Local-energy lower bounds in the M = 0⁺ sector of charges −1, −1, +2 with masses 3, 1, 12 in a plane

Particles 1, 2 and 3 have charges −1, −1, +2 and masses 3, 1, 12, and move in a continuous plane, with 1/r potentials. With ħ = 1,
H = p₁²/6 + p₂²/2 + p₃²/24 − 2/r₁ − 2/r₂ + 1/r₁₂,
where r₁ and r₂ are measured from particle 3 and p₃ = −p₁ − p₂.
The M = 0⁺ sector has angular momentum 0 and even parity under reflection. Its continuum starts at E∞ = −19.2, the 1s energy of the pair (1, 3), whose reduced mass is 2.4. Bound the bottom E₁ of its spectrum from below without knowing any higher level, with gaps relative to the binding energy B = E∞ − E₁.

Bounds and the final range are rounded outwards (lower ends down, upper ends up). Gaps come from the printed numbers.

Barta's inequality. Take φ = exp(−S), which needn't be normalizable. Writing ψ = φf gives ⟨H⟩ = ∫ |φ|² Σᵢ|∇ᵢf|²/(2mᵢ) + ⟨Hφ/φ⟩, so E₁ is at least the infimum of the local energy Hφ/φ = V + Σᵢ(ΔᵢS − |∇ᵢS|²)/(2mᵢ). The poles of the potential V cancel if S's slope in each distance is exactly that pair's reduced mass times its attraction, divided by ½ (in a plane), here 2.4 × 2/0.5, (12/13) × 2/0.5 and −0.75 × 1/0.5. That gives S₀ = 9.6r₁ + (48/13)r₂ − 1.5r₁₂ and, with θᵢ the angle at particle i,
Hφ/φ = −3651/130 + 4.8 cos θ₁ + (72/13) cos θ₂ − (192/65) cos θ₃.
This is least on a straight line, since a stationary triangle would need all three cosines' coefficients to share a strict sign. With particle 1, 2 or 3 in the middle it is −30.3, −4131/130 or −1923/130, so E₁ ≥ −4131/130. Dropping the repulsion and p₃² gives −32, which is worse. From above, 140 Hylleraas terms give E₁ ≤ −21.513, which sets the scale B ≈ 2.313.

Cubic corrections. Take S = S₀ + P/(ℓ² + r₁² + r₂²) with ℓ = 0.4, where the cubic P leaves those slopes unchanged wherever two particles meet. Hφ/φ is concave in P, so the best P solves a convex problem. Its terms were dropped one at a time, always the one least missed on a sample of triangles. The table admits them in the reverse order, and gives the best bound so far:
term added | E₁ ≥ | gap/B
r₁₂² | −4131/130 | 4.4
r₁³ | −4131/130 | 4.4
r₂³ | −28.18 | 2.9
r₂(r₁² − r₁₂²) | −25.85 | 1.9
r₁(r₂² − r₁₂²) | −25.38 | 1.7
r₁₂³ | −25.25 | 1.6
[r₁r₂(r₁ + r₂ − r₁₂) + r₁₂(r₁² + r₂²)/2] | −24.59 | 1.3
r₁² | −24.55 | 1.3
r₁₂(r₁² − r₂²) | −24.55 | 1.3
r₂² | −24.5 | 1.3
With all the terms, ℓ = 0.03 gives −27.45, ℓ = 0.08 gives −26.21, ℓ = 0.2 gives −25.02 and ℓ = 1 gives −25.22.

Certificates. Clearing denominators turns Hφ/φ − E into a polynomial of degree 11, and its Bernstein coefficients are checked to be nonnegative on boxes of size and shape that cover all triangles, however large. With P's coefficients rounded, which can cost a little,
P = 0.58r₁₂² − 3r₁³ − 2.4r₂³ proves E₁ ≥ −28.25;
P = 0.47r₁₂² − 1.9r₁³ − 1.1r₂³ − 0.79r₂(r₁² − r₁₂²) proves E₁ ≥ −25.95;
P = 0.489r₁₂² − 2.85r₁³ − 1.89r₂³ − 0.983r₁₂³ − 1.11r₁(r₂² − r₁₂²) − 1.63r₂(r₁² − r₁₂²) + 1.74[r₁r₂(r₁ + r₂ − r₁₂) + r₁₂(r₁² + r₂²)/2] proves E₁ ≥ −24.59. On a few triangles, the local energy of S₀ compares as follows with that for the last P, whose three parts use the unrounded slopes:
r₁, r₂, r₁₂ | Hφ/φ for S₀ | S's three slopes | V | terms linear in S | quadratic term | Hφ/φ
0.1, 0.2, 0.1 | −30.3 | 9.33, 2.95, −0.717 | −20.00 | 23.15 | −25.62 | −22.47
0.1, 0.2, 0.2 | −22.8 | 9.31, 3.07, −0.256 | −25.0 | 25.3 | −22.9 | −22.6
0.1, 0.2, 0.3 | −14.8 | 9.36, 3.28, −0.0767 | −26.7 | 25.7 | −21.0 | −22.0
0.1, 0.5, 0.4 | −30.3 | 9.56, 1.77, 0.403 | −21.5 | 22.0 | −21.7 | −21.2
0.2, 0.1, 0.1 | −31.8 | 8.29, 3.62, −0.767 | −20.0 | 23.7 | −25.0 | −21.3
0.3, 0.4, 0.5 | −20.8 | 8.19, 2.67, 0.318 | −9.6667 | 6.1206 | −19.0985 | −22.6446
0.4, 0.5, 0.1 | −30.3 | 8.35, 2.75, −0.923 | 1.0 | 2.0 | −21.2 | −18.2
0.5, 0.2, 0.4 | −27.3 | 6.63, 3.97, 0.0610 | −11.5 | 13.0 | −19.2 | −17.7

What holds the cubic bound down at ℓ = 0.4. The dual optimum (uncertified) is a distribution over the triangles where Hφ/φ is least. Each row merges nearby triangles and shows the heaviest:
weight | r₁, r₂, r₁₂
44% | 0.162, 0.322, 0.434
24% | 0.007, 0.223, 0.216 (flat)
10% | infinitely large, as 1.00 : 1.00 : ≈ 0 (flat)
9% | 0.148, ≈ 0, 0.148 (flat)
6% | 0.0848, 0.0848, ≈ 0 (flat)
3% | infinitely large, as 1.00 : 0.60 : 0.40 (flat)
4% | all others

Higher degrees. Take S = S₀ + P/(ℓ² + r₁² + r₂²)ⁿ, with P of degree 2n + 1 and ℓ from a coarse scan:
n | coefficients | ℓ | E₁ ≥ | gap/B | seconds
1 | 10 | 0.4 | −24.5 | 1.3 | 1
2 | 40 | 0.2 | −21.961 | 0.19 | 10
3 | 98 | 0.1 | −21.661 | 0.064 | 60
So −21.661 ≤ E₁ ≤ −21.513. The binding energy lies between 2.313 and 2.461.